Density-matrix bounds for H₂BNH₂ and a second H₂BNH₂ at infinite separation

A is aminoborane (H₂BNH₂). The model geometry is planar C2v, with these bond lengths in Å: B–N 1.39; B–H1, B–H2 1.21; N–H3, N–H4 1.01. Angles: H1–B–N 119°, H3–N–B 123°. H_A is its Coulomb Hamiltonian in the natural orbitals of a ¹A₁ CASSCF(6,6)/cc-pVDZ solution (C2v labels), with 5 inner orbitals (4 a₁, 1 b₂) kept full. It is counted from the determinant with occupations |222000⟩, at −81.4981 hartree.
1 (a₁): σ(B–H); H1/H2 1s 51%, B 2s 30%
2 (b₂): σ(B–H); H1/H2 1s 51%, B 2p 48%
3 (b₁): π(B–N); N 2p 80%, B 2p 19%
4 (b₁): π*(B–N); B 2p 63%, N 2p 18%, non-valence 19%
5 (a₁): σ*(B–H); H1/H2 1s 47%, B 2s 38%
6 (b₂): σ*(B–H); H1/H2 1s 47%, B 2p 44%

B is a copy of A, with orbitals 7 to 12.

E is the lowest energy, in millihartree (mEh), of H = H_A + H_B with 12 electrons, in any spin and shared in any way between these fixed orbitals. This finite model is defined by its integrals in double precision, and its lower bounds say nothing about the continuum. Does a lower bound for the whole equal the sum of those for the parts?

Energy bounds are rounded outwards (lower ones down, upper ones up). The gaps and percentages that follow come from the printed numbers.

⟨H⟩ is linear in the one- and two-electron density matrices (the moments), so its minimum under conditions that every state obeys is a lower bound, here certified in interval arithmetic. The minimizing moments are called the optimum. With annihilators a, occupations n = a†a and their total N, ⟨Y†Y⟩ ≥ 0 for any linear combination Y of monomials aa (D), a†a† (Q) or a†a (G). For aaa (T1) or a†aa (T2), the three-electron terms cancel in ⟨Y†Y + YY†⟩ ≥ 0. T2′ is ⟨Y†Y + CC†⟩ ≥ 0, where C is of type a†aa and Y adds single annihilators to it.

With 6 electrons, A's lowest singlet has the leading weights |222000⟩ 0.969, |220200⟩ 0.013, |112011⟩ 0.0074, |022020⟩ 0.0031. H conserves N_A, the number of electrons on A, so each part can be bounded alone at each charge, by DQG from below and full CI from above.
N_A | charges | spins of the trial states | E_A in | E_B in | sum in
4 | H₂BNH₂²⁺ + H₂BNH₂²⁻ | 1, 0 | [1108.2, 1112.0] | [1324.0, 1324.6] | [2432.2, 2436.6]
5 | H₂BNH₂⁺ + H₂BNH₂⁻ | 1/2, 1/2 | [360.6, 362.4] | [395.5, 397.9] | [756.1, 760.3]
6 | H₂BNH₂ + H₂BNH₂ | 0, 0 | [−46.076, −44.135] | [−46.076, −44.135] | [−92.152, −88.270]
7 | H₂BNH₂⁻ + H₂BNH₂⁺ | 1/2, 1/2 | [395.5, 397.9] | [360.6, 362.4] | [756.1, 760.3]
8 | H₂BNH₂²⁻ + H₂BNH₂²⁺ | 0, 1 | [1324.0, 1324.6] | [1108.2, 1112.0] | [2432.2, 2436.6]
By the same method, the other splits lie above 4877. So −92.152 ≤ E ≤ −88.270, and this model's lowest split is H₂BNH₂ + H₂BNH₂. T1 and T2′ on each part raise the lower bound to −88.286. The trial energy of H₂BNH₂⁺ + H₂BNH₂⁻ is 848.57 mEh higher. This transfer energy is not the real species', since the orbitals were optimized for H₂BNH₂ + H₂BNH₂, and favour those charges. The correlation energy, −E, is thus 88.27 mEh.

Now bound all 12 orbitals together, with spin-averaged moments and only ⟨X(N − 12)⟩ = 0 for X = 1 or a†a. The integer cuts are ⟨(N_A − j)(N_A − j − 1)⟩ ≥ 0 for whole j, which hold since no integer lies between j and j + 1. Gaps are to the numerically exact trial energy, −88.270. The last four columns are rounded, uncertified moments of each optimum.
conditions | E ≥ | gap over correlation energy | seconds | ⟨N_A⟩ | its variance | ⟨H_A⟩ | ⟨H_B⟩
DQ | −6786 | 7588% | 0.09 | 6.000 | −30.000 | −3392.5 | −3392.5
DQ, and variance ≥ 0 | −314 | 256% | 0.2 | 6.000 | 0.000 | −156.8 | −156.8
DQG | −92.30 | 4.6% | 0.5 | 6.000 | 0.000 | −46.1 | −46.1
DQG+T1 | −88.667 | 0.45% | 0.9 | 6.000 | 0.000 | −44.3 | −44.3
DQG, plus T1 and T2′ on each part | −88.290 | 0.023% | 1.3 | 6.000 | 0.000 | −44.1 | −44.1
DQG+T1+T2′ | −88.285 | 0.017% | 6.1 | 6.000 | 0.000 | −44.1 | −44.1
DQG and integer cuts | −92.30 | 4.6% | 0.6 | 6.000 | 0.000 | −46.1 | −46.1
DQG+T1+T2′ and integer cuts | −88.285 | 0.017% | 6.5 | 6.000 | 0.000 | −44.1 | −44.1

DQ allows a negative variance, which G forbids with Y = N_A − 6.000. Variance ≥ 0 alone brings 97% of G's gain. DQG on the whole is 0.148 mEh (0.17% of the correlation energy) below DQG on the parts. Its occupations are 1.98, 1.98, 1.97, 0.03, 0.02, 0.02, 1.98, 1.98, 1.97, 0.03, 0.02, 0.02, against 1.98, 1.98, 1.97, 0.03, 0.02, 0.02, 1.98, 1.98, 1.97, 0.03, 0.02, 0.02 in Ψ, the product of the two trial states, each averaged over its spin.

The DQG optimum violates T1 within one part, for example on orbitals 2 [A: σ(B–H)], 3 [A: π(B–N)] and 4 [A: π*(B–N)]. Take Y₁ = a₄↑a₃↑a₂↓ and Y₂ = a₄↑a₃↓a₂↑ (braces are anticommutators).
rounded mean of | Ψ | DQG
{Y₁†, Y₁} = n₂↓n₃↑n₄↑ + (1−n₂↓)(1−n₃↑)(1−n₄↑) = 1 − n₂↓ − n₃↑ − n₄↑ + n₂↓n₃↑ + n₂↓n₄↑ + n₃↑n₄↑ | 0.0002 | 0.0000
{Y₂†, Y₂} = n₂↑n₃↓n₄↑ + (1−n₂↑)(1−n₃↓)(1−n₄↑) | 0.0002 | 0.0000
{Y₁†, Y₂} = [n₄↑ + (1−n₄↑)]a†₂↓a†₃↑a₃↓a₂↑ = a†₂↓a†₃↑a₃↓a₂↑ | 0.0000 | 0.0011
In the last column Y₁ has a mean square of about zero, which by Cauchy–Schwarz leaves no room for such a cross term. For Y = Y₁ − Y₂, ⟨Y†Y + YY†⟩ = 0.0000 + 0.0000 − 2×0.0011 = −0.0022, against 0.0004 in Ψ. Adding this 2×2 block gives E ≥ −92.28, closing 0.5% of the gap.

The DQG optimum violates T2 within one part, for example on orbitals 1 [A: σ(B–H)], 3 [A: π(B–N)], 4 [A: π*(B–N)] and 5 [A: σ*(B–H)]. Take Y₁ = a†₅↓a₄↑a₁↑ and Y₂ = a†₄↓a₄↑a₃↑.
rounded mean of | Ψ | DQG
{Y₁†, Y₁} = n₁↑n₄↑(1−n₅↓) + (1−n₁↑)(1−n₄↑)n₅↓ = n₅↓ + n₁↑n₄↑ − n₁↑n₅↓ − n₄↑n₅↓ | 0.0181 | 0.0171
{Y₂†, Y₂} = n₃↑n₄↑(1−n₄↓) + (1−n₃↑)(1−n₄↑)n₄↓ | 0.0002 | 0.0000
{Y₁†, Y₂} = −[n₄↑ + (1−n₄↑)]a†₁↑a†₄↓a₅↓a₃↑ = −a†₁↑a†₄↓a₅↓a₃↑ | −0.0017 | −0.0049
In the last column Y₂ has a mean square of about zero, which by Cauchy–Schwarz leaves no room for such a cross term. For Y = Y₁ + 3Y₂, ⟨Y†Y + YY†⟩ = 0.0171 + 9×0.0000 − 6×0.0049 = −0.0123, against 0.0097 in Ψ. Adding this 2×2 block gives E ≥ −91.90, closing 9.9% of the gap. Some other tries are left out.